Moment hierarchy for the spin-1/2 Heisenberg model on a 1/2-depleted body-centred cubic lattice

Spins 1/2 sit on an infinite body-centred cubic lattice with 1/2 of its sites removed. Its 3D cell has four sites (A1 to A4), and A2(−1,0,0) is A2 shifted by (−1,0,0) cells. Each cell's eight bonds are equivalent, with J = 1: A1–A2, A1–A2(−1,0,0), A1–A4, A1–A4(−1,−1,−1), A2–A3, A2–A3(0,−1,0), A3–A4, A3–A4(0,0,−1).
H = Σ J Sᵢ·Sⱼ counts each bond once, with ħ = 1. Bound the ground-state energy per site, e.

Bounds and proved ranges are rounded outwards (lower ends down, upper ends up), and a tiny safety margin can shift even round values. Gaps and percentages come from the printed numbers.

Let c be the mean of ⟨S·S⟩ over the bonds. Then e = 2c. Squares give a first bound. Their four-spin terms cancel by S×S = iS, and an unbonded pair is given its extreme S·S.
Let S be A1's spin, and L the sum over A2, A2(−1,0,0), A4, A4(−1,−1,−1). For U = −3S − 0.5 L + iS×L and V = 1.5 + S·L,
  0 ≤ U†·U + V² = 9 + 10S·L + L².
On average S·L = 4c and L² ≤ 6, so 40c ≥ −15.
Multiplying by 0.05 gives e ≥ −0.7500.

Any state bounds e from above. These repeat a unit along the given cell vectors, perhaps with commuting or disjoint gates on top, so that interval arithmetic can evaluate them on the infinite lattice.
optimized unit | repeated by | e ≤
four unentangled spins | (1,0,0) (0,1,0) (0,0,1) | −0.5 + 10⁻⁶
four spins with 8 commuting gates exp(−iθSᶻSᶻ), one a bond, in local axes | (1,0,0) (0,1,0) (0,0,1) | −0.6394
one 16-site cluster | (1,2,1) (1,1,−1) (1,0,1) | −0.6018
one 16-site cluster joined by three 4-site gates | (1,2,1) (1,1,−1) (1,0,1) | −0.6550

The matrix ⟨P†Q⟩ over any list of operators is positive semidefinite in every state. A ground state averaged over symmetries keeps its energy, so entries can be equated under translations and 16 point operations, and many vanish or coincide by spin symmetries and time reversal. Optimizing over the remaining entries, or moments, is a semidefinite program, whose dual certificate is verified in interval arithmetic. The list is centred on A1, with 1 included, and reach is the sum of an operator's sites' distances from the centre, in bonds. For example, with A1, A2, A4 as sites 0 to 2, the matrix's real part, summed over components, includes
P \ Q | S₀ | S₁ | S₂ | iS₀×S₁ | iS₀×S₂
S₀ | 3/4 | c | c | −c | −c
S₁ | c | 3/4 | ⟨S₁·S₂⟩ | c | 0
S₂ | c | ⟨S₁·S₂⟩ | 3/4 | 0 | c
iS₀×S₁ | −c | c | 0 | 3/8 − (1/2)c | (1/2)⟨S₁·S₂⟩
iS₀×S₂ | −c | 0 | c | (1/2)⟨S₁·S₂⟩ | 3/8 − (1/2)c

rung | operators added (how many) | moments | e ≥ | relative gap to −0.6550 | seconds
1 | Sᵢ to reach 1 (5) | 4 | −1.5001 | 129% | <0.1
2 | Sᵢ to reach 4 (83) | 115 | −1.5001 | 129% | <0.1
3 | Sᵢ·Sⱼ on bonds to reach 5 (44) | 204 | −1.0001 | 53% | 0.1
4 | Sᵢ×Sⱼ on bonds to reach 5 (44) | 381 | −0.7010 | 7.0% | 0.3
5 | rank-2 SᵢSⱼ on bonds to reach 5 (44) | 381 | −0.7010 | 7.0% | 0.4
6 | products of spins two steps apart to reach 2 (48) | 686 | −0.6918 | 5.6% | 0.6
7 | three-spin products to reach 4 (80) | 1234 | −0.6865 | 4.8% | 3
8 | Sᵢ to reach 5 (155); Sᵢ·Sⱼ on bonds to reach 7 (112); Sᵢ×Sⱼ on bonds to reach 7 (112); rank-2 SᵢSⱼ on bonds to reach 7 (112); products of spins two steps apart to reach 4 (168); three-spin products to reach 5 (128) | 4457 | −0.6799 | 3.8% | 43
Rank 2 is the symmetric traceless part of the tensor product, and pairs two steps apart get all three products. Three-spin products live on connected triples, as Sᵢ(Sⱼ·Sₖ) and Sᵢ·(Sⱼ×Sₖ). The levels of a four-arm star require 4c ≥ −1.5, but rungs 1, 2 and 3 have −3.000, −3.000 and −2.000. Rung 4 has −1.402.

Starting from rung 7's −0.6865, each group of operators is either dropped or extended by one shell, and the extensions' gains were used to choose rung 8:
operators | e ≥ if dropped | next reach (how many) | moments | e ≥ if extended
Sᵢ | −0.6999 | 5 (155) | 1786 | −0.6850
Sᵢ·Sⱼ on bonds | −0.6865 | 7 (112) | 1509 | −0.6864
Sᵢ×Sⱼ on bonds | −0.6992 | 7 (112) | 1784 | −0.6827
rank-2 SᵢSⱼ on bonds | −0.6865 | 7 (112) | 2059 | −0.6865
products of spins two steps apart | −0.6892 | 4 (168) | 2116 | −0.6849
three-spin products | −0.6918 | 5 (128) | 1952 | −0.6843
Dropping Sᵢ costs most, 0.0134 or 43% of that rung's gap. Of the extensions that were run, that of Sᵢ×Sⱼ on bonds gains most, 0.0038 or 12% of that rung's gap. Adding Sᵢ·Sⱼ on bonds gained 0.5 at first, but none of that is lost by dropping them now.

Rung 8 raises the −0.7500 worked out above to −0.6799, with a separate certificate that isn't printed. So −0.6799 ≤ e ≤ −0.6550, which is 0.1550 to 0.1799 below the unentangled state's −0.5. Quantum Monte Carlo on 864 sites at temperature 1/40 gives an uncertified −0.6596 ± 0.0001, 82% of the way from the lower bound to the upper. Minimizing and maximizing a mean under rung 7 and e ≤ −0.6550 bounds it too.
symmetry-averaged mean | rung 8, uncertified | proved range
S·S on A1–A3 (2 steps) | 0.210 | 0.139 to 0.244
S·S on A1–A3(−1,0,0) (2 steps) | 0.187 | 0.096 to 0.236
S·S on A1–A2(0,1,0) (3 steps) | −0.182 | −0.267 to −0.050
S·S on A1–A2(0,0,1) (3 steps) | −0.176 | −0.286 to 0.029
S·S on A1–A1(0,1,0) (4 steps) | 0.173 | ≥ −0.008

At other values of the spin S, rung 7 and a state with commuting gates, its repeating unit and angles chosen afresh for each row, give these bounds, beside the rung's uncertified means, all divided by S²:
S | e/S² ≥ | e/S² ≤ | relative gap | c | S·S on A1–A3
1 | −2.3464 | −2.2649 | 3.6% | −1.17 | 0.91
3/2 | −2.2240 | −2.1734 | 2.3% | −1.11 | 0.94
2 | −2.1653 | −2.1288 | 1.7% | −1.08 | 0.96
5/2 | −2.1310 | −2.1024 | 1.4% | −1.07 | 0.97
3 | −2.1084 | −2.0850 | 1.1% | −1.05 | 0.97